Pairing of 6 active electrons in shells of a spherical metal cluster: quasi-spin bounds

The model keeps four levels (1s, 1p, 1d, 2s) at ε = 0, 1, 2.3, 2.9 (in model units), with room for Ω = 1, 3, 5, 1 time-reversed pairs. All 6 electrons are paired (seniority 0). With p_j pairs in level j, and S₊ = Σ S_j₊ creating a pair in any state,
H = 2 p₂ + 4.6 p₃ + 5.8 p₄ − G S₊S₋, G = 0.3.
Bound the lowest energy E in this sector.

Bounds are rounded outwards (lower ones down, upper ones up), and the terms that go into them to the safe side. Gaps come from the printed numbers, unless stated otherwise.

The levels are quasi-spins 1/2, 3/2, 5/2, 1/2, with S_j₊S_j₋ = p_j(Ω_j − p_j + 1). The Fermi sea p = (1, 2, 0, 0) gives E ≤ 4 − 0.3·(1·1 + 2·2) = 2.5. The total quasi-spin is ≤ 5, so its Casimir gives S₊S₋ ≤ 3·8 = 24 and E ≥ 4 − 0.3·24 = −3.2. The state φ that attains 24 fills each level to 3/10, and has energy (3/10)·34.8 − 7.2 ≤ 3.240.

Cauchy–Schwarz. With weights w = 0.193, 0.335, 0.41, 0.062 of sum 1, S₊S₋ ≤ Σ S_j₊S_j₋/w_j, so H ≥ Σ f_j(p_j) with convex f_j:
f₁ = −(0.3/0.193) p(2 − p), increments −1.554
f₂ = 2 p − (0.3/0.335) p(4 − p), increments −0.687, 1.104, 2.896
f₃ = 4.6 p − (0.3/0.41) p(6 − p), increments 0.941, 2.405, 3.868, 5.332, 6.795
f₄ = 5.8 p − (0.3/0.062) p(2 − p), increments 0.961
The 3 smallest increments end at 0.941 (next: 0.961) and give p = (1, 1, 1, 0), so E ≥ −1.5545 − 0.6866 + 0.9414 + 0 ≥ −1.300.

Pair vibrations (RPA). Close the lowest level, with one pair and energy 0. Let b = S_j₋/√Ω_j above and S_j₊/√Ω_j below. Then b†b is at most the number of excitations and [b, b†] ≤ 1, so Bogoliubov's sum of squares for true bosons, if stable, still bounds H from below. Give the bosons the coupling 0.16, and bound the other 0.14 of G by the Casimir. The modes solve
1/z + 3/(2 − z) + 5/(4.6 − z) + 1/(5.8 − z) = 1/0.16.
At z = 1.1952 the left side is at most 0.836681 + 3.727635 + 1.468516 + 0.217165 < 1/0.16, so this chemical potential is stable, and the root below that is ≤ 0.3214. Its shift from the closed level gives the zero-point energy, and the two extra pairs count at the chemical potential, so E ≥ 0 + 2·1.1952 − (0.3214 − 0) − 0.14·24 ≥ −1.291.

Two-level pieces. Write H as a sum of three pieces, each with one step of the spectrum and a share of G, so that E is at least the sum of their minima. With q pairs above level k, a piece is tridiagonal in q, for two quasi-spins that Perron–Frobenius makes maximal.
k | piece | quasi-spins | q | lowest ≥
1 | 2 q − 0.048 S₊S₋ | 1/2, 9/2 | 2 to 3 | 3.1576
2 | 2.6 q − 0.249 S₊S₋ | 2, 3 | 0 to 3 | −2.8812
3 | 1.2 q − 0.003 S₊S₋ | 9/2, 1/2 | 0 to 1 | −0.0632
Piece 1 has diagonal (3.184, 4.992) and off-diagonal −0.048·(√21). Shifted by −3.1576, its pivots are 0.0264, 0.0017 > 0.
Piece 2 has diagonal (−1.494, −0.388, 1.714, 4.812) and off-diagonal −0.249·(6, √60, √48). Shifted by 2.8812, its pivots are 1.39, 0.884, 0.388, 0.020 > 0.
Piece 3 has diagonal (−0.063, 1.149) and off-diagonal −0.003·(√21). Shifted by 0.0632, its pivots are 0.000200, 0.27 > 0.
Summing all three, E ≥ 0.213.

Barta. No off-diagonal element of H is positive, so E is at least the least local energy Hψ/ψ of any ψ > 0. With the amplitude Π x_j^p_j on each placement of the 3 pairs, Hψ/ψ = Σ 2ε_j p_j − G[3 + (Σ p_j/x_j)(Σ (Ω_j − p_j) x_j)]. For x = 1, 0.638, 0.263, 0.212, the five lowest of the 12 fillings p and the highest are
(0, 0, 3, 0): 13.8 − 0.3·(3 + 11.4069·3.652) ≥ 0.402
(0, 0, 2, 1): 15 − 0.3·(3 + 12.3216·3.703) ≥ 0.411
(1, 2, 0, 0): 4 − 0.3·(3 + 4.1348·2.165) ≥ 0.414
(1, 0, 2, 0): 9.2 − 0.3·(3 + 8.6046·2.915) ≥ 0.775
(1, 1, 1, 0): 6.6 − 0.3·(3 + 6.3697·2.54) ≥ 0.846
(0, 2, 0, 1): 9.8 − 0.3·(3 + 7.8518·2.953) ≥ 1.944
So E ≥ 0.402.

The projected BCS state (S₁₊ + 0.49 S₂₊ + 0.19 S₃₊ + 0.14 S₄₊)³|0⟩/3! has a squared norm of about 0.395, the t³ coefficient of (1 + t) (1 + 0.2401 t)³ (1 + 0.0361 t)⁵ (1 + 0.0196 t). It has ⟨p⟩ ≈ 0.845, 1.55, 0.542, 0.0604 and, from unrounded values, Σ 2ε_j⟨p_j⟩ ≤ 5.94918 and ⟨S₊S₋⟩ ≥ 17.06001, so E ≤ 5.94918 − 0.3·17.06001 ≤ 0.8312. Barta's least and greatest local energies Hψ/ψ for a converged ψ > 0 (12 components, 10 ms) give 0.8203 ≤ E ≤ 0.8204, with ⟨p⟩ ≈ 0.847, 1.56, 0.527, 0.0627. That upper bound is a gain of 1.6796 on the sea, of which this projected state misses 0.64%.

The column G = 0.3 gives the gap from each lower bound above to 0.8204, as a share of that gain. The other two use their own gains, and retuned, unrounded bounds.
method | G = 0.075 | G = 0.3 | G = 1.2 | time
Casimir | 1785% | 239% | 34% | <1 ms
Cauchy–Schwarz | 462% | 126% | 42% | 40 ms
bosons | 261% | 126% | 23% | 50 ms
two-level pieces | 123% | 36% | 2.2% | 30 ms
Barta | 117% | 25% | 0.96% | 10 ms